Proving Temple's hypothesis for ¹A₁′, ³E′ and ¹E′ in B₃¹³⁺ (equilateral triangle, R = 1 bohr)

Two electrons move in the continuum around fixed nuclei: B(1), B(2) and B(3) form an equilateral triangle of side R, where R = 1. In atomic units Ĥ = h₁ + h₂ + 1/r₁₂, with h = −∇²/2 − 5/r_B(1) − 5/r_B(2) − 5/r_B(3). Energies omit the nuclear repulsion, 3·25/1 = 75. The point group is D3h, with B(1) at (0.58, 0, 0), B(2) at (−0.29, 0.50, 0) and B(3) at (−0.29, −0.50, 0). In each of the sectors ¹A₁′ (totally symmetric), ³E′ (transforming like x) and ¹E′, the levels are E₀ ≤ E₁ ≤ …, with each multiplet counted once. How much repulsion must a bound on E₁ keep for Temple's inequality to bound E₀?

Bounds are rounded outwards (lower ones and ρ down, upper ones up). Gaps and widths come from the printed numbers, and the gaps are rounded up.

For a normalized ψ of K symmetrized correlated Gaussians, λ = ⟨Ĥ⟩ is an upper bound and r = (Ĥ − λ)ψ is the residual. If λ < ρ ≤ E₁, then (Ĥ − E₀)(Ĥ − ρ) ≥ 0, which gives Temple's E₀ ≥ λ − ‖r‖²/(ρ − λ). Even with half its kinetic energy, h is certified to stay above −42. So with T the electrons' kinetic energy and any s > 0, Ĥ + c ≥ (T + s)/2 for c = 84 + s/2. Dividing the product by Ĥ + c discounts the residual's short wavelengths, and gives the weighted bound E₀ ≥ λ − μ(ρ + c)/(ρ − λ) for a certified μ ≥ 2⟨r|(T + s)⁻¹|r⟩. Both norms are rounded up far enough to cover the rounding of λ.

The states of h below −5.33 are counted by the eigenvalues above 1 of its Birman–Schwinger kernel. Expanding that in 1950 Sturmians, with a bound on the rest, shows that eigenvalue number 29 is at most 0.973, so there are only 28: 6×a₁′ + 6×e′ + 3×a₂″ + 3×e″ + a₂′. Gaussian orbitals |i⟩ approximate those, and 3×a₁′ + a₂′ + 3×e′ + e″ more, marked °, allow for correlation. Bounds on their residuals prove h ≥ Σ eᵢ|i⟩⟨i| − 5.33(1 − P), where P projects on all 40. These are the main ones used below, with their radius about the centre of charge and their e:

orbital | √⟨r²⟩ | e
1a₁′ | 0.593 | −23.873
1e′ | 0.651 | −21.981
2a₁′ | 0.706 | −12.787
2e′ | 0.86 | −12.046
3a₁′ | 1.1 | −10.624
3e′ | 1.3 | −9.301
1a₂′ | 1.2 | −7.753
4e′ | 1.5 | −6.890
8e′° | 1.3 | −3.139

Without repulsion a configuration has its bare energy, the sum of its e. A state with an electron outside P is only known to lie above −23.873 − 5.33 = −29.203, a ceiling on every bound from these orbitals. Bazley's projection restores part of the repulsion: by Cauchy–Schwarz, 1/r₁₂ is at least the operator that is (Q r₁₂ Q)⁻¹ on a set Q of configurations and 0 elsewhere, so that replacement lowers every level. A bound is set either by an eigenvalue of the matrix inside Q or by something left outside. Q starts from the lowest two configurations. Each later step adds the lowest one outside if that holds the bound down, and otherwise the one that gains most at that step. The first few give a certificate: with their bare energies D on a diagonal and a rounded matrix M ≥ Q r₁₂ Q, completing squares in D + M⁻¹ − x leaves as many negative ones as there are eigenvalues below x. That is done with the exact M⁻¹ and shown rounded, without terms under 0.0005, and rounding M and x can leave it a little below the table's row for the same configurations. The conclusions use each table's last row, and not these short certificates. Each table also shows how far below λ the two bounds on E₀ fall with that ρ, rounded up.

¹A₁′ has 9·10/2 (a₁′⊗a₁′) + 9·10/2 (e′⊗e′) + 3·4/2 (a₂″⊗a₂″) + 4·5/2 (e″⊗e″) + 2·3/2 (a₂′⊗a₂′) = 109 configurations. With K = 128 (25 s), λ = −46.154850, ‖r‖² = 3.02, s = 20, c = 94 and μ = 1.46×10⁻⁵.

added to Q | its bare energy | ρ set by | ρ | ρ − λ | Temple gap | weighted gap
nothing |  | (1e′)² | −43.97 | 2.184850 | 1.39 | 0.000335
(1a₁′)² | −23.873 − 23.873 = −47.746 | (1e′)² | −43.97 | 2.184850 | 1.39 | 0.000335
(1e′)² | −21.981 − 21.981 = −43.962 | Q's matrix | −42.05 | 4.104850 | 0.736 | 0.000185
1a₁′ 2a₁′ | −23.873 − 12.787 = −36.660 | Q's matrix | −41.99 | 4.164850 | 0.726 | 0.000183
1e′ 2e′ | −21.981 − 12.046 = −34.027 | Q's matrix | −41.96 | 4.194850 | 0.720 | 0.000182
1e′ 3e′ | −21.981 − 9.301 = −31.282 | Q's matrix | −41.93 | 4.224850 | 0.715 | 0.000180
1a₁′ 3a₁′ | −23.873 − 10.624 = −34.497 | Q's matrix | −41.91 | 4.244850 | 0.712 | 0.000180
all 109 |  | Q's matrix | −41.64 | 4.514850 | 0.669 | 0.000170

Dropping the repulsion already gives ρ > λ. For the first three, with x = −41.992:

rows of M | rows of M⁻¹, to four decimals | diagonal of D + M⁻¹ − x
0.769  −0.268  0.118 | 1.5268  0.6112  −0.0873 | −4.2272
−0.268  0.644  −0.178 | 0.6112  1.8970  0.3250 | −0.0730
0.118  −0.178  0.817 | −0.0873  0.3250  1.3074 | 6.6394

The quadratic form is about 6.639(v₃ − 0.013v₁ + 0.049v₂)² − 4.228(v₁ − 0.146v₂)² + 0.0007v₂². Outside Q nothing is below 1a₁′ 3a₁′ at −34.497, so E₁ ≥ −41.992, against the table's −41.99.

³E′ has 9·9 (a₁′⊗e′) + 9·8/2 (e′⊗e′) + 9·2 (e′⊗a₂′) + 3·4 (a₂″⊗e″) + 4·3/2 (e″⊗e″) = 153 configurations. With K = 256 (100 s), λ = −44.7496355, ‖r‖² = 2.78, s = 20, c = 94 and μ = 5.02×10⁻⁶.

added to Q | its bare energy | ρ set by | ρ | ρ − λ | Temple gap | weighted gap
nothing |  | 1a₁′ 2e′ | −35.92 | 8.8296355 | 0.315 | 0.0000331
1a₁′ 1e′ | −23.873 − 21.981 = −45.854 | 1a₁′ 2e′ | −35.92 | 8.8296355 | 0.315 | 0.0000331
1a₁′ 2e′ | −23.873 − 12.046 = −35.919 | Q's matrix | −34.91 | 9.8396355 | 0.283 | 0.0000302
1a₁′ 4e′ | −23.873 − 6.890 = −30.763 | Q's matrix | −34.89 | 9.8596355 | 0.282 | 0.0000301
1e′ 1a₂′ | −21.981 − 7.753 = −29.734 | Q's matrix | −34.88 | 9.8696355 | 0.282 | 0.0000301
1e′ 2e′ | −21.981 − 12.046 = −34.027 | Q's matrix | −34.87 | 9.8796355 | 0.282 | 0.0000301
1a₁′ 8e′° | −23.873 − 3.139 = −27.012 | Q's matrix | −34.86 | 9.8896355 | 0.282 | 0.0000301
all 153 |  | Q's matrix | −34.80 | 9.9496355 | 0.280 | 0.0000299

Dropping the repulsion already gives ρ > λ. For the first three, with x = −34.889:

rows of M | rows of M⁻¹, to four decimals | diagonal of D + M⁻¹ − x
0.996  −0.023  0.002 | 1.0046  0.0236  0.0011 | −9.9604
−0.023  0.985  −0.157 | 0.0236  1.0332  0.1090 | 0.0032
0.002  −0.157  1.488 | 0.0011  0.1090  0.6835 | 4.8095

The quadratic form is about −9.960(v₁ − 0.002v₂)² + 4.810(v₃ + 0.023v₂)² + 0.0007v₂². Outside Q nothing is below 1e′ 2a₁′ at −34.768, so E₁ ≥ −34.889.

¹E′ has 9·9 (a₁′⊗e′) + 9·10/2 (e′⊗e′) + 9·2 (e′⊗a₂′) + 3·4 (a₂″⊗e″) + 4·5/2 (e″⊗e″) = 166 configurations. With K = 256 (100 s), λ = −43.975992, ‖r‖² = 2.72, s = 20, c = 94 and μ = 9.21×10⁻⁶.

added to Q | its bare energy | ρ set by | ρ | ρ − λ | Temple gap | weighted gap
nothing |  | (1e′)² | −43.97 | 0.005992 | 454 | 0.076899
1a₁′ 1e′ | −23.873 − 21.981 = −45.854 | (1e′)² | −43.97 | 0.005992 | 454 | 0.076899
(1e′)² | −21.981 − 21.981 = −43.962 | Q's matrix | −42.34 | 1.635992 | 1.67 | 0.000291
1e′ 2a₁′ | −21.981 − 12.787 = −34.768 | Q's matrix | −42.29 | 1.685992 | 1.62 | 0.000283
1a₁′ 2e′ | −23.873 − 12.046 = −35.919 | Q's matrix | −42.27 | 1.705992 | 1.60 | 0.000280
1e′ 3e′ | −21.981 − 9.301 = −31.282 | Q's matrix | −42.25 | 1.725992 | 1.58 | 0.000277
1e′ 3a₁′ | −21.981 − 10.624 = −32.605 | Q's matrix | −42.23 | 1.745992 | 1.56 | 0.000274
all 166 |  | Q's matrix | −42.00 | 1.975992 | 1.38 | 0.000243

Dropping the repulsion already gives ρ > λ. For the first three, with x = −42.294:

rows of M | rows of M⁻¹, to four decimals | diagonal of D + M⁻¹ − x
0.616  −0.270  −0.017 | 1.9057  0.6355  0.1384 | −1.6543
−0.270  0.838  −0.130 | 0.6355  1.4349  0.2375 | −0.2331
−0.017  −0.130  0.831 | 0.1384  0.2375  1.2434 | 8.7694

The quadratic form is about 8.769(v₃ + 0.016v₁ + 0.027v₂)² − 1.656(v₁ − 0.381v₂)² + 0.0014v₂². Outside Q nothing is below 1a₁′ 2e′ at −35.919, so E₁ ≥ −42.294, against the table's −42.29.

Below, E₀ is enclosed by λ and the smallest gap. Separate Ritz calculations bound E₁ from above. The width of E₀'s enclosure is given relative to the ionization energy (the ion's ground energy, from a separate trial function, less this level's upper bound: −23.864 + 46.154 = 22.290 for ¹A₁′, −23.864 + 44.749 = 20.885 for ³E′, −23.864 + 43.975 = 20.111 for ¹E′).

sector | leading configurations of E₀ → E₁ (uncertified) | E₀ | width | E₁ | E₁ − E₀
¹A₁′ | (1a₁′)² (96%) → (1e′)² (95%) | [−46.155020, −46.154850] | 0.00076% | [−41.64, −41.354] | [4.514, 4.802]
³E′ | 1a₁′ 1e′ (over 99%) → 1a₁′ 2e′ (98%) | [−44.7496654, −44.7496355] | 0.00014% | [−34.8, −34.759] | [9.949, 9.991]
¹E′ | 1a₁′ 1e′ (78%) → (1e′)² (77%) | [−43.976235, −43.975992] | 0.0012% | [−42, −41.748] | [1.975, 2.229]

The second Ritz value of ψ's Gaussians, −34.534 in ³E′, is above E₁ and would be a false ρ. The lowest triplet is ³E′, as the same methods give ³A₂′ ≥ −42.933, ³A₂″ ≥ −36.079, ³A₁′ ≥ −35.377 and at least −34.195 in every other sector.